Two qubits, and one mode with transverse coupling

With Pauli matrices X, Y, Z and an untruncated oscillator a, in units of a's quantum,
H = Z₁ + Z₂ + a†a + (0.8X₁ + 0.4X₂)(a + a†).
Bound the ground energy E from below, by sums of squares and by constraints on the ground state's moments.

Bounds are rounded outwards (lower ones down, upper ones up). Gaps and percentages come from the printed numbers, unless stated otherwise.

H is real and commutes with Z₁Z₂(−1)^(a†a). A Ritz state with up to 12 quanta gives E ≤ −2.39006039, which is S ≈ 0.390 below the uncoupled level at −2.000. Dropping the square A†A with A = 0.8X₁ + 0.4X₂ + a leaves −0.8 + Z₁ + Z₂ − 0.64X₁X₂, so E ≥ −2.9000, a gap of 1.3 S.

Any other squares A†A may be dropped too, if what remains acts on the qubits alone. Letting A combine a, a† and qubit operators of the same symmetry gives −2.4480, closing 89% of that gap. Further terms in A, the best pair first, with the runners-up in brackets:
X₁X₂a and X₁X₂a†: −2.3957, 99% closed (in their place, the pair with Z₁a would reach about −2.4041 and that with Z₁Z₂a −2.4068).
Y₁Y₂a and Y₁Y₂a†: −2.3921, 99.6% closed (in their place, the pair with Z₁Z₂a would reach about −2.3921 and that with Z₂a −2.3922).

Pruned and rounded, such a certificate is H = R + Σ Qᵢⱼvᵢ†vⱼ, with Q positive semidefinite and given by its lower triangle:
v = (X₁, X₂, iY₂, X₁Z₂, iY₁Z₂, Z₁X₂, a, a†, X₁X₂a, X₁X₂a†),
Q = [0.328; 0.398, 0.634; −0.05, −0.14, 0.053; 0.274, 0.544, −0.156, 0.534; −0.069, −0.195, 0.071, −0.217, 0.1; 0.228, 0.369, −0.084, 0.322, −0.117, 0.218; 0.353, 0.255, 0.041, 0.042, 0.058, 0.137, 0.595; −0.171, −0.237, 0.041, −0.184, 0.058, −0.137, −0.152, 0.097; 0.191, 0.309, −0.071, 0.27, −0.098, 0.181, 0.115, −0.115, 0.154; 0.191, 0.309, −0.071, 0.27, −0.098, 0.181, 0.115, −0.115, 0.152, 0.154].
Expanding reproduces H's terms with oscillators, for example:
X₁a: 0.353 − 0.171 + 0.309 + 0.309 = 0.8
X₂a: 0.191 + 0.191 + 0.255 − 0.237 = 0.4
a†a: 0.595 + 0.097 + 0.154 + 0.154 = 1
iY₁a: 0.181 − 0.181 = 0
iY₂a: −0.041 + 0.041 + 0.27 − 0.27 = 0
X₁Z₂a: 0.071 + 0.071 + 0.042 − 0.184 = 0
iY₁Z₂a: −0.058 + 0.058 = 0
Z₁X₂a: 0.137 − 0.137 = 0
iZ₁Y₂a: 0.098 − 0.098 = 0
a²: −0.152 + 0.152 = 0
What remains is R = −2.118 − 0.172(Z₁ − Z₂) − 0.254(X₁X₂ + Y₁Y₂) − 0.306Z₁Z₂, whose lowest eigenvalue gives E ≥ −2.426. This short version closes 93% of the first gap.

Allowing every A that is linear in the oscillator is the same as minimizing ⟨H⟩ over moments of degree 2 with all ⟨A†A⟩ ≥ 0, and gives −2.39017. An eigenstate also has ⟨[H, O]⟩ = 0, which that optimum violates. Of the most violated cases, these four gain most, with shares from unrounded bounds:
[H, X₁X₂a²] = −0.8X₁a − 1.6X₂a − 2X₁X₂a² + 2i(X₁Y₂a² + Y₁X₂a²) has the mean −0.0093. Imposed alone, it closes 6.6% of what is left.
[H, X₁Z₂a] = −0.8Z₂ − 0.4iX₁Y₂ − X₁Z₂a + 2iY₁Z₂a − 0.8i(X₁Y₂a² + X₁Y₂a†a) has the mean 0.0014. Imposed alone, it closes 1.0% of what is left.
[H, X₁a] = −0.8 − 0.4X₁X₂ − X₁a + 2iY₁a has the mean 8.9e-4. Imposed alone, it closes under 1% of what is left.
[H, Z₁X₂a] = −0.4Z₁ − 0.8iY₁X₂ − Z₁X₂a + 2iZ₁Y₂a − 1.6i(Y₁X₂a² + Y₁X₂a†a) has the mean 0.0012. Imposed alone, it closes under 1% of what is left.
A ground state has ⟨O†[H, O]⟩ ≥ 0 as well, since O cannot lower its energy. One case limits the fourth moment:
O = a²: ⟨1.6X₁a†²a + 0.8X₂a†²a + 2a†²a²⟩ ≤ 0.

In the table O runs over the products whose commutator fits the degree, and ⟨Oᵢ†[H, Oⱼ]⟩ is a positive matrix.
constraints | moments | lower bound | gap/S | time
degree 2: squares | 27 | −2.39017 | 2.8e-4 | 10 ms
and [H, O] | 27 | −2.390087 | 6.8e-5 | 20 ms
and O†[H, O] | 27 | −2.390086 | 6.6e-5 | 40 ms
degree 4: squares alone | 65 | −2.39017 | 2.8e-4 | 40 ms
and O†[H, O] for O = a² | 65 | −2.390112 | 1.3e-4 | 30 ms
and [H, O] | 65 | −2.3900692 | 2.3e-5 | 40 ms
and O†[H, O] | 65 | −2.39006053* | 3.6e-7 | 0.1 s
*Proved, but the solver was too inaccurate to tell whether these constraints give more.
Squares of degree 4 alone gain nothing, as their quartic terms cannot cancel. The solver's residuals are bounded with the ground state's ‖aᵏψ‖ ≤ 1.2ᵏ, which follows from taking those powers for O. Maximizing ⟨H⟩ under the last row's constraints gives E ≤ −2.3900602 with no trial state.

With ⟨H⟩ held below the Ritz bound, the sixth row encloses these moments of the equal mixture of ground states:
moment | first row's optimum (uncertified) | proved
⟨Z₁⟩ | −0.739 | [−0.7400, −0.7398]
⟨Z₂⟩ | −0.882 | [−0.8822, −0.8821]
⟨X₁a⟩ | −0.541 | [−0.5395, −0.5393]
⟨X₂a⟩ | −0.392 | [−0.3921, −0.3919]
⟨a²⟩ | 0.590 | [0.5882, 0.5885]
⟨a†a⟩ | 0.411 | [0.4085, 0.4088]